A bulk donor with Rashba coupling, in a Zeeman field

In effective atomic units, H = ½p² + 0.4(σ_xp_y − σ_yp_x) − ½σ_z − 1/r, with Pauli matrices σ. Enclose E, the second level with J_z = L_z + σ_z/2 = 1/2 and even parity in z, in the 3D continuum.

Bounds are rounded outwards (lower ones down, upper ones up). Gaps and percentages come from the printed numbers.

Without the attraction, H₀ has the lowest band ½p² − √((0.4p_y)² + (0.4p_x)² + 0.5²). At its minimum the spin lies along the field, and the energy is E₀ = −0.5.

Giving 0.36p² to the attraction puts its second level in this sector, n = 2, at −0.125/0.72. Then the band of H₀ − 0.36p² starts at −0.4²/0.56 − 0.28·0.5²/0.32 = −113/224. Together, E ≥ −0.6781.

To prove E ≥ ε, show that H − ε has at most one negative eigenvalue. For a share t of the kinetic energy, write H − ε = [t(p² + λ²)/2 − 1/r] + W. The bracket is diagonal in the Sturmians, which are Coulomb functions with the common exponent λ and ⟨1/r⟩ = 1. Its entries are tλn − 1, with n = radial nodes + ℓ + 1, so only the first few are negative. If W ≥ 0, then W ≥ WP(PWP)⁻¹PW for any projector P (Aronszajn), and with P on a few Sturmians that leaves a finite matrix.

Now P takes all Sturmians with n ≤ N. The upper bound is Rayleigh–Ritz's in the same shells, with its own λ, and both are checked in interval arithmetic.
N | functions | λ | t | lower | upper | gap/binding | seconds, given λ
2 | 3 | 0.65 | 0.735 | −0.665 | −0.625 | 0.27 | 0.01
3 | 6 | 0.75 | 0.52 | −0.6486 | −0.64621 | 0.016 | 0.009
5 | 15 | 0.75 | 0.52 | −0.647215 | −0.6471963 | 1.3e-4 | 0.009
7 | 28 | 0.75 | 0.52 | −0.64720335 | −0.647203152 | 1.3e-6 | 0.01
10 | 55 | 0.75 | 0.52 | −0.64720321142 | −0.64720321118 | 1.6e-9 | 0.01
The binding energy obeys 0.14720321118 ≤ E₀ − E ≤ 0.14720321142, and relative gaps use its lower end. The earlier lower bound falls short of the best upper one by 21% (shared kinetic energy).

Keeping only the lowest angular momenta, at N = 5 and the same λ, with t searched afresh:
max ℓ | its weight in ψ at N = 10 (uncertified) | lower | upper
0 | 0.9774 | −0.675 | −0.624
1 | 0.0188 | −0.6491 | −0.6461
2 | 0.0037 | −0.64763 | −0.64708
3 | 9.2e-5 | −0.647218 | −0.647192

The best Ritz function's moments (uncertified) are ⟨1/r⟩ ≈ 0.282, ⟨r⟩ ≈ 5.14, ⟨σ_xp_y − σ_yp_x⟩ ≈ −0.124 and ⟨σ_z⟩ ≈ 0.962.

Other levels, bounded the same way:
sector | level | lower | upper | level − E ≥ | ≤
J_z = −1/2, even in z | 1 | −0.68838 | −0.68837 | −0.04118 | −0.04116
J_z = 3/2, even in z | 1 | −0.65847 | −0.65846 | −0.01127 | −0.01125
J_z = −3/2, even in z | 1 | −0.57785 | −0.57784 | 0.06935 | 0.06937
J_z = 1/2, even in z | 1 | −1.06032 | −1.06031 | −0.41312 | −0.41310

Varying a factor on the coupling, which leaves E₀ the same:
factor | binding at least | at most
0.3 | 0.12678 | 0.12679
0.7 | 0.13522 | 0.13523
1 | 0.14720 | 0.14721
1.4 | 0.17371 | 0.17372